The bottom of a frustrated band on an infinite decorated chain of three sites per cell

The operator cᵢ† puts a particle on site i. H is the sum of h over all shifts of the site numbers by multiples of 3. Enclose the lowest one-particle energy E₀ for
  (a) h = (c₁†c₃ − c₁†c₄ − c₂†c₃ + c₂†c₆ + c₃†c₆ + h.c.) − c₃†c₃
  (b) h = (2c₁†c₃ + 2c₁†c₄ − c₂†c₃ − c₂†c₆ + 2c₃†c₆ + h.c.) − c₂†c₂ + 2c₃†c₃
  (c) h = (c₁†c₃ + 2c₁†c₄ + 2c₂†c₃ + c₂†c₆ + c₃†c₆ + h.c.) + 2c₂†c₂
  (d) h = (c₁†c₃ − c₁†c₄ − c₂†c₃ + c₂†c₆ − c₃†c₆ + h.c.) + c₁†c₁ + 2c₂†c₂ + c₃†c₃

Bounds are rounded outwards (lower ones down, upper ones up). Percentages come from the rounded numbers as printed.

(a) For amplitudes that gain a phase z = exp(ik) per cell, H becomes
  [−z − z⁻¹, 0, 1]
  [0, 0, −1 + z]
  [1, −1 + z⁻¹, −1 + z + z⁻¹]
Making every hopping negative can only lower E₀, as replacing ψ by |ψ| shows. The least ratio Hψ/ψ of any positive ψ is then a lower bound (Barta). With all hoppings negative and z = 1, (1, 1, 2) goes to (−4, −4, −9), so E₀ ≥ −9/2 = −4.5.

With the true signs, and x = cos k in [−1, 1], the leading minors of H + 4.2 are
  −2x + 4.2 ≥ 2.2, least at x = 1
  −8.4x + 17.64 ≥ 9.24, least at x = 1
  −20.8x² + 20.8x + 43.848 ≥ 2.248, least at x = −1
The last is never negative and the others are positive, so by Sylvester's criterion E₀ ≥ −4.2. But det(H + 4.1) = −20.4x² + 20.4x + 39.811 is −0.989 at x = −1, so a level lies below −4.1.

Hence −4.2 ≤ E₀ ≤ −4.1, a gap of 2.7% of the upper bound's depth below the spectrum's mean (at −1/3). Numerically (uncertified) E₀ ≈ −4.1313, so the lower bound has 69% of the slack.

(b) Now H(z) is
  [2z + 2z⁻¹, 0, 2]
  [0, −1, −1 − z]
  [2, −1 − z⁻¹, 2 + 2z + 2z⁻¹]
With all hoppings negative and z = 1, (5, 2, 4) goes to (−28, −10, −22), so E₀ ≥ −28/5 = −5.6.

With the true signs, the leading minors of H + 5.3 are
  4x + 5.3 ≥ 1.3, least at x = −1
  17.2x + 22.79 ≥ 5.59, least at x = −1
  60.8x² + 198.12x + 138.567 ≥ 1.247, least at x = −1
So E₀ ≥ −5.3. But det(H + 5.2) = 59.2x² + 189.92x + 130.048 is −0.672 at x = −1, so a level lies below −5.2.

Hence −5.3 ≤ E₀ ≤ −5.2, a gap of 1.8% of the upper bound's depth below the spectrum's mean (at 1/3). Numerically E₀ ≈ −5.2361, so the lower bound has 64% of the slack.

(c) Now H(z) is
  [2z + 2z⁻¹, 0, 1]
  [0, 2, 2 + z]
  [1, 2 + z⁻¹, z + z⁻¹]
With all hoppings negative and z = 1, (5, 2, 4) goes to (−24, −8, −19), so E₀ ≥ −24/5 = −4.8.

With the true signs, the leading minors of H + 4.5 are
  4x + 4.5 ≥ 0.5, least at x = −1
  26x + 29.25 ≥ 3.25, least at x = −1
  36x² + 137.5x + 102.625 ≥ 1.125, least at x = −1
So E₀ ≥ −4.5. But det(H + 4.4) = 35.2x² + 131.36x + 95.504 is −0.656 at x = −1, so a level lies below −4.4.

Hence −4.5 ≤ E₀ ≤ −4.4, a gap of 2.0% of the upper bound's depth below the spectrum's mean (at 2/3). Numerically E₀ ≈ −4.4381, so the lower bound has 62% of the slack.

(d) Now H(z) is
  [1 − z − z⁻¹, 0, 1]
  [0, 2, −1 + z]
  [1, −1 + z⁻¹, 1 − z − z⁻¹]
With all hoppings negative and z = 1, (6, 4, 9) goes to (−15, −10, −23), so E₀ ≥ −23/9 ≥ −2.56.

With the true signs, the leading minors of H + 2 are
  −2x + 3 ≥ 1, least at x = 1
  −8x + 12 ≥ 4, least at x = 1
  12x² − 38x + 26 ≥ 0, least at x = 1
So E₀ ≥ −2. The determinant reaches 0. The bounds meet, so E₀ = −2.